Stability against breakup of d p π⁻ μ⁻

Four point charges move in continuous three-dimensional space, with H = Σ pᵢ²/2mᵢ + Σᵢ<ⱼ qᵢqⱼ/rᵢⱼ and ħ = 1. Particles 1 to 4 are d, p, π⁻, μ⁻, with charges +1, +1, −1, −1 and masses 17.75, 8.88, 1.321, 1 in muon masses, so that energies are in muonic hartree. Only Coulomb forces act, and nothing decays. E is the bottom of the spectrum, at zero total momentum. Labels such as 13 name groups of particles. Is there a bound state, and by how much?

All bounds are rounded outwards (lower ones down, upper ones up), with T and the required −V rounded up. Percentages come from the printed numbers and, except the first trial function's, are rounded down.

By the HVZ theorem the continuum starts at the lowest breakup into two fragments. A trial energy proves binding only against lower bounds on those. A fragment with no attraction counts as 0, and a pair with attraction −g/r and ν = 1/mᵢ + 1/mⱼ has −g²/(2ν). Triples are bounded below by a verified local energy (Barta) or by their pairs. Upper bounds come from Gaussians or from their own breakups. Rounded outwards:
13 (d π⁻): g = 1, ν = 1/17.75 + 1/1.321, energy [−0.61475, −0.61474]
14 (d μ⁻): g = 1, ν = 1/17.75 + 1, energy [−0.47334, −0.47333]
23 (p π⁻): g = 1, ν = 1/8.88 + 1/1.321, energy [−0.57497, −0.57496]
24 (p μ⁻): g = 1, ν = 1/8.88 + 1, energy [−0.44940, −0.44939]
123 (d p π⁻): [−0.65855, −0.65654], at least 6.7% below its pair 13
124 (d p μ⁻): [−0.51419, −0.51269], at least 8.3% below its pair 14
134 (d π⁻ μ⁻): [−0.61582, −0.61474], not shown to be below its pair 13
234 (p π⁻ μ⁻): [−0.57663, −0.57496], not shown to be below its pair 23

The breakups are:
fragments | their charges | energy
13 + 24 | 0, 0 | [−1.06415, −1.06413]
14 + 23 | 0, 0 | [−1.04831, −1.04829]
123 + 4 | +1, −1 | [−0.65855, −0.65654]
134 + 2 | −1, +1 | [−0.61582, −0.61474]
234 + 1 | −1, +1 | [−0.57663, −0.57496]
124 + 3 | +1, −1 | [−0.51419, −0.51269]
12 + 34 | +2, −2 | 0
The lowest is 13 + 24.

A first trial function is exp(−Σ aᵢⱼrᵢⱼ²), with a₁₃ = 0.43, a₁₄ = 0.0017, a₂₃ = 0.0025, a₂₄ = 0.23 and the rest zero. Its kinetic energy is (3/2)Σaν ≈ (3/2)(0.43 × 0.8133 + 0.0017 × 1.056 + 0.0025 × 0.8696 + 0.23 × 1.113) ≈ 0.915. Each ⟨1/r⟩ is √(8/(πΩ)), where Ω is the pair's resistance in a network of conductances aᵢⱼ: Ω₁₂ = 239.6, Ω₁₃ = 2.320, Ω₁₄ = 240.4, Ω₂₃ = 239.2, Ω₂₄ = 4.329, Ω₃₄ = 240.0. The potential energy is 0.1031 − 1.048 − 0.1029 − 0.1032 − 0.7670 + 0.1030 ≈ −1.815. The total, about −0.900, is 15% short of −1.06415.

Sums of such Gaussians, with every aᵢⱼ locally optimized as a random search adds terms, under a growing cap on their widths, give in ball arithmetic the upper bounds U. Margins are relative, and rounded down.
Gaussians | U | margin below −1.06415 | seconds
1 | −0.900 | −15.5% | 0.08
3 | −1.028 | −3.40% | 0.3
8 | −1.088 | 2.24% | 0.8
20 | −1.12777 | 5.97% | 1.7
60 | −1.13838 | 6.97% | 4.2
200 | −1.13944 | 7.07% | 15

U first passes −1.06415 with eight Gaussians. The system is bound, by at least 0.0752. A separate comparison with the clamped-nuclei curve of H₂ gives E ≥ −1.3442, so the binding energy is at most 0.281.

In the last trial state (⟨1/r⟩ is rounded so as to raise the energy, and ⟨r⟩ is uncertified):
pairs | qᵢqⱼ | ⟨1/r⟩ | ⟨r⟩ | ⟨r⟩ of the pair alone
12 | +1 | 0.59857 | 1.94 | –
13 | −1 | 0.98203 | 1.56 | 1.22
14 | −1 | 0.76802 | 1.94 | 1.58
23 | −1 | 0.88724 | 1.71 | 1.30
24 | −1 | 0.76547 | 1.93 | 1.67
34 | +1 | 0.52532 | 2.46 | –
Its potential energy is thus V ≤ −2.2788, and its kinetic energy is found to be T ≤ 0.86441/m₁ + 0.74236/m₂ + 0.74129/m₃ + 0.44601/m₄. For other masses the same state, best dilated, gives E ≤ −V²/(4T). That proves binding if it's below each breakup whose fragments don't have opposite charges, since a 1/r tail binds any that do. For example:
change | T | E ≤ | those breakups ≥ | verdict
m₁ × 0.8 | 1.1517 | −1.1272 | −1.0537 (13 + 24) | bound
m₁ × 1.25 | 1.1298 | −1.1490 | −1.0728 (13 + 24) | bound
m₂ × 0.8 | 1.1604 | −1.1187 | −1.0531 (13 + 24) | bound
m₂ × 1.25 | 1.1228 | −1.1562 | −1.0735 (13 + 24) | bound
m₃ × 0.8 | 1.2798 | −1.0144 | −0.9482 (13 + 24) | bound
m₃ × 1.25 | 1.0273 | −1.2637 | −1.2048 (13 + 24) | bound
m₄ × 0.8 | 1.2510 | −1.0377 | −0.9817 (13 + 24) | bound
m₄ × 1.25 | 1.0503 | −1.2360 | −1.1627 (13 + 24) | bound
At the original masses it's enough that −V ≥ 2.2024 > √(4 × 1.1395 × 1.06415). The repulsions add up to at most 1.124 and can only raise thresholds, so they could all be 6.7% stronger.

Suppose that only one level of the trial state's symmetry lay below ρ = −1.06415, which isn't proved. With the state's variance of 0.0557 and ρ − U ≥ 0.0752, Temple's inequality would give E ≥ −1.139449 − 0.0557/0.0752 ≥ −1.881, no better than −1.3442. A further calculation, which weights the residual by the inverse kinetic energy (Lehmann and Goerisch), would give −1.14187. Without the hypothesis, this shows only that some level lies between that value and ρ.